Two-sided bounds on the three lowest D° levels of charges −1/2, −1, +2 with masses 10, 1, ∞

Particles 1, 2 and 3 have charges −1/2, −1, +2 and masses 10, 1, ∞, and move in continuous space. With ħ = 1,
H = p₁²/20 + p₂²/2 − 1/r₁ − 2/r₂ + 0.5/r₁₂,
where r₁ and r₂ are measured from particle 3.
The D° sector has L = 2 and odd parity. It has no s orbitals, so its continuum starts at E∞ = −1.25, the 2p energy of the pair (1, 3). Enclose its lowest levels E₁ ≤ E₂ ≤ E₃, relative to the binding energies Bₖ = E∞ − Eₖ.

Bounds and the final ranges are rounded outwards (lower ends down, upper ends up). Gaps, shortfalls and percentages in the text come from the printed numbers, unless stated otherwise.

Dropping the repulsion. Removing the positive term 0.5/r₁₂ lowers every level and leaves the hydrogenic energies −5/n₁² − 2/n₂², of which those with both particles above 2p lie in the continuum. So E₁ ≥ −1.47223 (2p3d), E₂ ≥ −1.37500 (2p4d), E₃ ≥ −1.33000 (2p5d) and E₄ ≥ −1.30556 (2p6d). Particle 1's orbital is named first, and the two are coupled to L = 2. The radial functions begin 2p ∝ r₁ exp(−5r₁), 3d ∝ r₂² exp(−(2/3)r₂), 4d ∝ r₂²(1 − (1/6)r₂) exp(−0.5r₂), 5d ∝ r₂²(1 − (4/15)r₂ + 0.0152r₂²) exp(−0.4r₂) and 6d ∝ r₂²(1 − (1/3)r₂ + (2/63)r₂² − 8.82e-4r₂³) exp(−(1/3)r₂).

Bazley's projection. Part of the repulsion can be put back: summed over the lowest j of these states, Cauchy–Schwarz gives 1/r₁₂ ≥ Σ |m⟩(D⁻¹)ₘₙ⟨n| with Dₘₙ = ⟨m|r₁₂|n⟩. For 2p3d, 2p4d, 2p5d and 2p6d,
D ≈ [5.28, −1.69, −0.660, −0.387; −1.69, 10.5, −3.08, −1.21; −0.660, −3.08, 17.3, −4.75; −0.387, −1.21, −4.75, 25.5],
0.5D⁻¹ ≈ [0.102, 0.0194, 0.00847, 0.00405; 0.0194, 0.0548, 0.0119, 0.00511; 0.00847, 0.0119, 0.0332, 0.00688; 0.00405, 0.00511, 0.00688, 0.0212],
whose diagonal keeps 92%, 88%, 83% and 77% of their mean repulsions 0.111, 0.0623, 0.0399 and 0.0277. Adding such a matrix, unrounded, to the j energies and diagonalizing gives the bounds below, for some of the j tried. States left out keep their energies, and are named in brackets where they set a bound.
j | up to | E₁ ≥ | E₂ ≥ | E₃ ≥ | E₄ ≥
1 | 2p3d | −1.37747 | −1.37500 (2p4d) | −1.33000 (2p5d) | −1.30556 (2p6d)
2 | 2p4d | −1.37725 | −1.33000 (2p5d) | −1.32000 | −1.30556 (2p6d)
3 | 2p5d | −1.37698 | −1.32166 | −1.30556 (2p6d) | −1.29250
4 | 2p6d | −1.37684 | −1.32157 | −1.29577 | −1.29082 (2p7d)
5 | 2p7d | −1.37676 | −1.32151 | −1.29576 | −1.28172
14 | 2p16d | −1.37660 | −1.32137 | −1.29567 | −1.28169

Temple and Lehmann. Take the bound on E₄, rounded down, as ρ = −1.2817. No level lies between E₃ and ρ, so (H − E₃)(H + 1.2817) ≥ 0. Any ψ with ⟨H⟩ < −1.2817 and variance σ² then gives E₃ ≥ ⟨H⟩ − σ²/(−1.2817 − ⟨H⟩). Temple's bound uses the third Rayleigh–Ritz function, and Lehmann's the function that maximizes the right-hand side, among
ψ = [Aw₂P(Ω) + Aw₁P(Ω − 2)] exp(−5r₁ − 0.3r₂) + [Aw₂P(Ω − 1) + Aw₁P(Ω − 2)] exp(−5r₁ − 0.99r₂) + [Aw₂P(Ω − 2) + Aw₁P(Ω − 3)] exp(−5r₁ − 3.3r₂),
where wⱼ = xⱼ + iyⱼ, A = w₁z₂ − z₁w₂, and each P(n) is any polynomial of degree n in r₁, r₂, r₁₂ (absent for n < 0). For φ = Aw₂ exp(−5r₁ − 0.3r₂), with θᵢ the angle at particle i,
Hφ/φ ≈ −1.295 − 1.1/r₂ + 0.5/r₁₂,
[H, r₁₂]φ/φ ≈ −3.2/r₁₂ + 0.5 cos θ₁ + 0.3 cos θ₂ + w₁/(w₂r₁₂),
so a factor 1 + (5/22)r₁₂ cancels φ's pole at r₁₂ = 0. The table gives the Ritz upper bound, that function's variance, the two lower bounds, and the gap from Lehmann to Ritz.
Ω | terms | Ritz | σ² | Temple | Lehmann | gap/B₃ | seconds
1 | 5 | −1.181 | 0.0503 | – | – | – | 0.02
2 | 17 | −1.295062 | 1.37e-6 | −1.29517 | −1.295145 | 0.0018 | 0.07
3 | 43 | −1.2950628 | 1.04e-7 | −1.2950706 | −1.2950693 | 1.4e-4 | 0.2
4 | 89 | −1.295062836 | 6.34e-9 | −1.29506332 | −1.29506322 | 8.5e-6 | 0.5
5 | 161 | −1.2950628373 | 7.47e-10 | −1.295062894 | −1.295062878 | 9.0e-7 | 1
6 | 265 | −1.29506283746 | 9.43e-11 | −1.2950628446 | −1.2950628424 | 1.1e-7 | 4
Up to Ω = 1 the Ritz value exceeds −1.2817, so no lower bound is given. Interval arithmetic certifies −1.2950628424 ≤ E₃ ≤ −1.29506283746, and the upper bound gives the scale B₃ ≈ 0.04506.

A certificate of 10 terms:
ψ = (1 − 0.2r₂ − 0.00046r₁₂ + 0.0086r₂²) Aw₂ exp(−5r₁ − 0.3r₂) + (−0.099r₂ + 0.11r₁₂ − 0.099r₁r₂ + 0.098r₁r₁₂) Aw₂ exp(−5r₁ − 0.99r₂) + (−0.05 − 0.15r₁) Aw₁ exp(−5r₁ − 0.99r₂)
has ⟨H⟩ ≈ −1.2950627 and σ² ≈ 4.17e-7. Subtracting 4.17e-7/0.0133627 gives E₃ ≥ −1.295094, which is 6.9e-4 B₃ short of the upper bound. Refitting without each term in turn, with unrounded coefficients, multiplies the shortfall by 690, 780, 1.3, 860, 2.7, 3.9, 2.2, 2.2, 1.3, 1.7.

Where the slack in E₃ is. By quadrature, each range of the larger distance holds these shares of the Ritz function's probability and variance:
max(r₁, r₂) | probability at Ω = 4 | σ² at Ω = 2 | σ² at Ω = 4
below 0.2 | < 0.1% | < 0.1% | < 0.1%
0.2 to 2 | 0.1% | 25.8% | 58.6%
2 to 20 | 25.5% | 73.9% | 39.4%
20 to 60 | 74.4% | 0.3% | 2.0%
above 60 | < 0.1% | < 0.1% | < 0.1%

Level 2. The lower bound on E₃, rounded down, now serves as ρ = −1.2951, with
ψ = [Aw₂P(Ω) + Aw₁P(Ω − 2)] exp(−5r₁ − 0.49r₂) + [Aw₂P(Ω − 1) + Aw₁P(Ω − 2)] exp(−5r₁ − 0.86r₂) + [Aw₂P(Ω − 2) + Aw₁P(Ω − 3)] exp(−5r₁ − 1.5r₂). Its first term has Hφ/φ ≈ −1.37005 − 0.53/r₂ + 0.5/r₁₂.
Ω | terms | Ritz | σ² | Temple | Lehmann | gap/B₂ | seconds
1 | 5 | −1.3137 | 0.00128 | −1.383 | −1.347 | 0.47 | 0.02
2 | 17 | −1.32024 | 9.08e-5 | −1.3239 | −1.32064 | 0.0057 | 0.1
3 | 43 | −1.3204321 | 2.12e-6 | −1.320516 | −1.3204378 | 8.1e-5 | 0.2
4 | 89 | −1.32043463 | 2.59e-8 | −1.3204357 | −1.32043486 | 3.3e-6 | 0.6
5 | 161 | −1.320434649 | 7.75e-10 | −1.320434680 | −1.320434670 | 3.0e-7 | 1
At Ω = 2, by the unrounded values, Lehmann gives up about 3.1e-4 in ⟨H⟩ to cut σ² from 9.08e-5 to 1.75e-5. So −1.320434670 ≤ E₂ ≤ −1.320434649, and the upper bound gives the scale B₂ ≈ 0.07043.

A certificate of 9 terms:
ψ = (1 − 0.0681r₂ + 0.0069r₂² − 0.000748r₂r₁₂ − 0.00177r₂³) Aw₂ exp(−5r₁ − 0.49r₂) + (0.0854r₁₂ − 0.0704r₁r₂ + 0.07r₁r₁₂) Aw₂ exp(−5r₁ − 0.86r₂) + (−0.133r₁) Aw₁ exp(−5r₁ − 0.86r₂)
has ⟨H⟩ ≈ −1.3201957 and σ² ≈ 8.05e-6. Subtracting 8.05e-6/0.0250957 gives E₂ ≥ −1.320517, which is 0.0012 B₂ short of the upper bound. Refitted without each term in turn, the shortfall grows by factors of 130, 4.9, 1.8, 1.5, 26, 3.3, 1.6, 1.6, 1.6.

What mattered for E₂. With the space at Ω = 4 restricted in one way at a time, the unrounded bounds lie this far from the unrounded Ritz value at Ω = 5, in units of B₂:
restriction | terms | Ritz above | Lehmann below
full space | 89 | 2.4e-7 | 3.0e-6
without exp(−5r₁ − 0.86r₂) | 59 | 4.0e-5 | 5.7e-5
without exp(−5r₁ − 1.5r₂) | 75 | 1.5e-6 | 5.6e-6
no r₁₂ in P | 46 | 1.4e-4 | 0.0049
even powers of r₁₂ in P | 59 | 3.3e-6 | 5.4e-4
P linear in r₁₂ | 72 | 4.5e-7 | 3.3e-5
P quadratic in r₁₂ | 84 | 2.5e-7 | 3.3e-6
only the factor Aw₂ | 65 | 3.2e-5 | 7.7e-4
exact cusps for each factor and exponential | 52 | 8.1e-6 | 2.0e-4

Level 1. The lower bound on E₂, rounded down, now serves as ρ = −1.3205, with
ψ = [Aw₂P(Ω) + Aw₁P(Ω − 2)] exp(−5r₁ − 0.65r₂) + [Aw₂P(Ω − 1) + Aw₁P(Ω − 2)] exp(−5r₁ − 1.3r₂) + [Aw₂P(Ω − 2) + Aw₁P(Ω − 3)] exp(−5r₁ − 2.5r₂). Its first term has Hφ/φ ≈ −1.46125 − 0.05/r₂ + 0.5/r₁₂.
Ω | terms | Ritz | σ² | Temple | Lehmann | gap/B₁ | seconds
0 | 1 | −1.364 | 0.00191 | −1.408 | −1.408 | 0.35 | 0.01
1 | 5 | −1.37478 | 2.22e-4 | −1.3789 | −1.3760 | 0.0097 | 0.02
2 | 17 | −1.375277 | 1.09e-5 | −1.37548 | −1.375312 | 2.8e-4 | 0.08
3 | 43 | −1.37528679 | 2.26e-7 | −1.3752910 | −1.3752883 | 1.2e-5 | 0.2
4 | 89 | −1.375286888 | 6.70e-9 | −1.37528702 | −1.375286975 | 6.9e-7 | 0.6
5 | 161 | −1.3752868894 | 5.56e-10 | −1.375286900 | −1.3752868975 | 6.5e-8 | 1
So −1.3752868975 ≤ E₁ ≤ −1.3752868894, and the upper bound gives the scale B₁ ≈ 0.1253.

A certificate of 8 terms:
ψ = (r₂ − 0.099r₁r₂ + 0.099r₁r₁₂ + 0.0014r₂³) Aw₂ exp(−5r₁ − 0.65r₂) + (2.9 + r₂ + 0.37r₂r₁₂) Aw₂ exp(−5r₁ − 1.3r₂) + (−0.43) Aw₁ exp(−5r₁ − 1.3r₂)
has ⟨H⟩ ≈ −1.3751547 and σ² ≈ 1.15e-5. Subtracting 1.15e-5/0.0546547 gives E₁ ≥ −1.375366, which is 6.3e-4 B₁ short of the upper bound. Refitted without each term in turn, the shortfall grows by factors of 100, 2.0, 2.0, 1.6, 45, 7.5, 6.4, 1.5.

Uncertified moments of three trial functions for E₁, where a cusp is the mean logarithmic slope of ψ/A at contact:
function | Ritz, Ω = 2 | Lehmann, Ω = 2 | Ritz, Ω = 5
⟨r₁⟩ | 0.5002 | 0.5002 | 0.5002
⟨r₂⟩ | 6.966 | 6.837 | 6.979
⟨r₁₂⟩ | 6.989 | 6.860 | 7.001
⟨1/r₁₂⟩ | 0.1667 | 0.1693 | 0.1666
cusp in r₁ (Kato's value: −5) | −5.000 | −5.000 | −5.000

Bazley's slack. At j = 14, with an eigenvector of about 0.945 2p3d − 0.320 2p4d − 0.058 2p5d − 0.027 2p6d + …, the bound E₁ ≥ −1.37660 falls short of the best upper bound by 0.010 B₁. By the unrounded bounds, adding the single state 3p3d recovers 0.10% of the shortfall, 3d3p 0.83%, 3p4d 0.0037%, 3d4p 0.0026%, 3d4f 2.5% and 4p3d 0.0099%. These gains needn't add, and these states together recover 3.5%.

What follows. Far out, particle 2 feels −1.5/r, so B = 1.125/ν² defines an effective quantum number ν. The last 3 columns show how far each lower bound falls short of the best upper one, divided by that level's scale.
k | Bₖ | ν | no repulsion | Bazley | Lehmann
1 | 0.1252868894 to 0.1252868975 | 2.9965 to 2.9966 | 0.77 | 0.010 | 6.5e-8
2 | 0.070434649 to 0.070434670 | 3.9965 to 3.9966 | 0.77 | 0.013 | 3.0e-7
3 | 0.04506283746 to 0.04506284240 | 4.9965 to 4.9966 | 0.78 | 0.013 | 1.1e-7